14 strictly correlated electrons in a three-dimensional harmonic dot

In continuous three-dimensional space, 14 electrons have the angle-averaged density ρ of oscillator orbitals of unit length. By radial nodes and angular momentum, the occupations are 1 in (0, 0), 3 in (0, 1), 5 in (0, 2), 1 in (1, 0) and 4 in (0, 3). Pairs at distance d repel with w = 1/d. V is the least mean repulsion of any plan, a joint distribution of the 14 positions with density ρ.

Bounds on V and on integrals are rounded outwards (lower ones down, upper ones up), and percentages come from the printed numbers. The tangent's constant term is rounded down.

For a closed-form bound, project each position stereographically to a unit vector X in four dimensions, with r = 1.7 on the equator. Then 1/d = cc′/|X − X′| for c² = 3.4/(2.89 + r²). By its tangent in |X − X′|² near 1.45², 1/|X − X′| is at least 0.7064 + 0.328 X·X′. The pair sums are squares of Σc and ΣcX less self-terms, and a mean square is at least the squared mean. With ∫ρc ≥ 10.68, ∫ρc² ≤ 8.359 and |∫ρcX| ≥ 0.71, this gives V ≥ ½[0.7064(10.68² − 8.359) + 0.328(0.71² − 8.359)] ≥ 36.0.

Upper bounds. The mean number N(r) within r is 1, 2, … at r = 0.886, 1.13, 1.30, 1.43, 1.55, 1.66, 1.76, 1.87, 1.97, 2.09, 2.22, 2.38, 2.61. Cut ρ into 2800 thin shells of equal weight, deal them into 200 equally likely configurations, optimize each one's angles and rotate it at random. Placing electrons at N(r) = t, 1 + t, 2 + t, … for 0 < t < 1 gives V ≤ 38.8476, the zigzag t, 2 − t, 2 + t, 4 − t, 4 + t, … gives 38.8066, and annealing the deal gives 38.7887 (11 s).

Lower bounds. Suppose w ≥ g = u(r) + u(r′) + Σ_{l≤L} K_l(r, r′) P_l(cos θ) at all radii and mutual angles θ, where each kernel K_l is positive semidefinite. Summed over all pairs and self-pairs, its term is a sum of squared multipole moments, which average at least those of ρ (zero for l > 0). So V ≥ 13∫ρu + ½∬ρρK₀ − ½Σ∫ρK_l(r, r). A semidefinite program finds g in 20 radial splines, and interval arithmetic checks it everywhere, lowering it slightly where needed. Gaps to the best plan are relative to its repulsion:
L | unknowns | V ≥ | gap | time | g at r = r′ = 1.8
0 | 210 | 27.3879 | 29% | 5 s | 0.278
1 | 420 | 36.0762 | 7.0% | 10 s | 0.392 + 0.172 cos θ
2 | 630 | 37.9082 | 2.3% | 11 s | 0.428 + 0.229 cos θ + 0.079 P₂
3 | 840 | 38.6512 | 0.35% | 12 s | 0.452 + 0.272 cos θ + 0.130 P₂ + 0.046 P₃
4 | 1050 | 38.7654 | 0.060% | 14 s | 0.463 + 0.294 cos θ + 0.160 P₂ + 0.069 P₃ + 0.018 P₄
6 | 1470 | no gain | 0.060% | 22 s | 0.463 + 0.294 cos θ + 0.159 P₂ + 0.068 P₃ + 0.018 P₄
Terms of g under 0.0005 in size are left out.

So 38.7654 ≤ V ≤ 38.7887. What follows is uncertified.

The bound's derivative approximates the Kantorovich potential v = δV/δρ; a trap −v would balance the repulsion. The last three columns are averages over the best plan, for an electron at r and for the count within r:
r | N(r) | ρ | v − v(3) | r² × outward force | distance to nearest neighbour | count's variance
0.49 | 0.20 | 0.37 | 3.64 | 0.17 | 1.5 | 0.2
0.74 | 0.61 | 0.33 | 3.42 | 0.60 | 1.5 | 0.2
1.1 | 1.85 | 0.32 | 2.96 | 1.82 | 1.6 | 0.2
1.4 | 3.74 | 0.32 | 2.48 | 3.39 | 1.6 | 3.0
1.5 | 4.56 | 0.30 | 2.30 | 3.92 | 1.6 | 2.4
1.7 | 6.40 | 0.27 | 1.95 | 5.14 | 1.6 | 0.9
1.8 | 7.37 | 0.24 | 1.78 | 5.72 | 1.6 | 2.4
2 | 9.25 | 0.18 | 1.43 | 6.79 | 1.7 | 3.3
2.2 | 10.88 | 0.12 | 1.10 | 7.72 | 1.8 | 2.1
2.4 | 12.13 | 0.072 | 0.790 | 8.48 | 1.9 | 1.3
2.8 | 13.49 | 0.019 | 0.242 | 9.71 | 2.2 | 0.5
3 | 13.77 | 0.0086 | 0 | 10.18 | 2.3 | 0.2

How closely the rounded series for g follow w at r = r′ = 1.8:
θ | w | L = 1 | L = 2 | L = 4
15° | 2.128 | 0.558 | 0.720 | 0.959
30° | 1.073 | 0.541 | 0.676 | 0.840
45° | 0.726 | 0.514 | 0.610 | 0.691
60° | 0.556 | 0.478 | 0.533 | 0.555
75° | 0.456 | 0.437 | 0.456 | 0.454
90° | 0.393 | 0.392 | 0.389 | 0.390
105° | 0.350 | 0.347 | 0.337 | 0.349
120° | 0.321 | 0.306 | 0.304 | 0.321
150° | 0.288 | 0.243 | 0.279 | 0.286
180° | 0.278 | 0.220 | 0.278 | 0.278

Each program's dual is a relaxed pair distribution. In any plan 14 + 2⟨Σ_{i<j} P_l(cos θ)⟩ is a mean square, but these distributions need to keep it nonnegative only for l ≤ L:
l | L = 1 | L = 2 | L = 4 | plan
1 | 0.3 | 0.1 | 0.02 | 0.01
2 | −73 | 1.2 | 1.2 | 1.6
3 | 34 | −64 | 1.7 | 0.3
4 | 74 | 81 | 1.0 | 1.2
5 | −9 | 4 | 4 | 0.4
6 | −29 | 51 | 58 | 58